The ground-state spin of Cr₁₄ as an elongated hexagonal bipyramid

All 14 sites are Cr³⁺ (s = 3/2). H = Σ J Sᵢ·Sⱼ over 30 bonds (model values, cm⁻¹):
J = 10 on the path 1–2–…–6, the path 7–8–…–12, 1–6, 1–7, 1–13, 2–8, 2–13, 3–9, 3–13, 4–10, 4–13, 5–11, 5–13, 6–12, 6–13, 7–12, 7–14, 8–14, 9–14, 10–14, 11–14, 12–14
Without diagonalizing, which total spin from 0 to 21 has the least energy E(S)? M is the total Sᶻ.

Bounds are rounded outwards (lower ones down, upper ones up) unless marked “about”. Differences and the percentage come from the printed bounds.

Lieb–Mattis fails on the loop 1–2–13–1, with its 3 antiferromagnetic bonds. A best collinear state turns 2, 4, 6, 7, 9, 11 down and frustrates 1–13, 3–13, 5–13, 8–14, 10–14, 12–14, for an energy −675 + 2×135 = −405 and |M| = 3. Others tie with it at |M| = 0. A matrix-product state certifies E(0) ≤ −524.61. Any sector with a lower bound above that is out.

Split H − 45M into solvable pieces and their symmetry images, whose minima add up to a lower bound. S(A) sums the spins on the sites A, and a ⊗ b → c gives the sizes of two spins and of their sum. M′ is a piece's own M:
  2.5 S(1,2,13)² − 7.5M′ is least at spin 1/2: 2.5×0.75 − 7.5×(1/2) = −1.875 [12 images]
  5 S(1,8)·S(2,7) − 15M′ is least at 3 ⊗ 3 → 2: 5×(−9) − 15×2 = −75 [6 images]
Bonds in several pieces get their full J: 2×5 = 10 on 1–2, 1–7, 1–13 (and bonds equivalent by symmetry). The pieces' fields total 2×15 + 2×7.5 = 45 on 1…12; 6×7.5 = 45 on 13, 14. Subtract the squares' s(s+1) terms, 337.5. The sum is −12×1.875 − 6×75 − 337.5 = −810, so at M = S, E(S) ≥ −810 + 45S. That reaches −524.61 at S ≈ 6.34, and excludes S ≥ 7.

A moment bound minimizes ⟨H⟩ requiring only ⟨O†O⟩ ≥ 0 for spin polynomials O of a given degree (at degree 3, scalars and vectors on connected sites), and that S² acts as S(S+1) in the moments used. Optimality adds two facts about a sector's lowest state: ⟨[H, Sᵢ·Sⱼ×Sₖ]⟩ = 0, and ⟨[O, [H, O]]⟩ ≥ 0 for O = Σ c Sᵢ·Sⱼ. Certified bounds on E(S) (costs are for S = 0), with a dash where one wasn't run:
S | multiplets | degree 1 (10 moments, <0.1 s) ≥ | degree 2 (248, 0.3 s) ≥ | + optimality (248, 0.4 s) ≥ | + degree 3 (1884, 5 s) ≥ | trial ≤
0 | 679,172 | −731.26 | −533.45 | −532.31 | −527.04 | −524.61
1 | 1,933,204 | −726.26 | −528.29 | −527.23 | −522.39 | −519.08
2 | 2,899,806 | −716.26 | −517.95 | – | – | –
3 | 3,464,006 | −701.26 | −502.45 | – | – | –
4 | 3,599,946 | −681.26 | −481.76 | – | – | –
5 | 3,365,362 | −656.26 | −455.88 | – | – | –
6 | 2,874,456 | −626.26 | −424.80 | – | – | –
The spins not listed are already excluded.

Degree 1 removes none; degree 2 removes S = 2 to 6; optimality removes none; degree 3 removes S = 1. E(0) is enclosed to 2.43 cm⁻¹ (0.46% of 524.61). So the ground state has S = 0. The lowest level of another spin lies between −522.39 + 524.61 = 2.22 and −519.08 + 527.04 = 7.96 cm⁻¹ higher. In H − hM, no higher spin crosses before h = 2.22 cm⁻¹, about 2.4 T at g = 2 (0.9337 cm⁻¹ per tesla).

Uncertified, symmetrized ⟨Sᵢ·Sⱼ⟩ at S = 0 in the last relaxation (trial state in brackets), for one bond of each symmetry class: −2.24 (−2.26) on 1–2, −2.68 (−2.65) on 1–7, −0.81 (−0.79) on 1–13.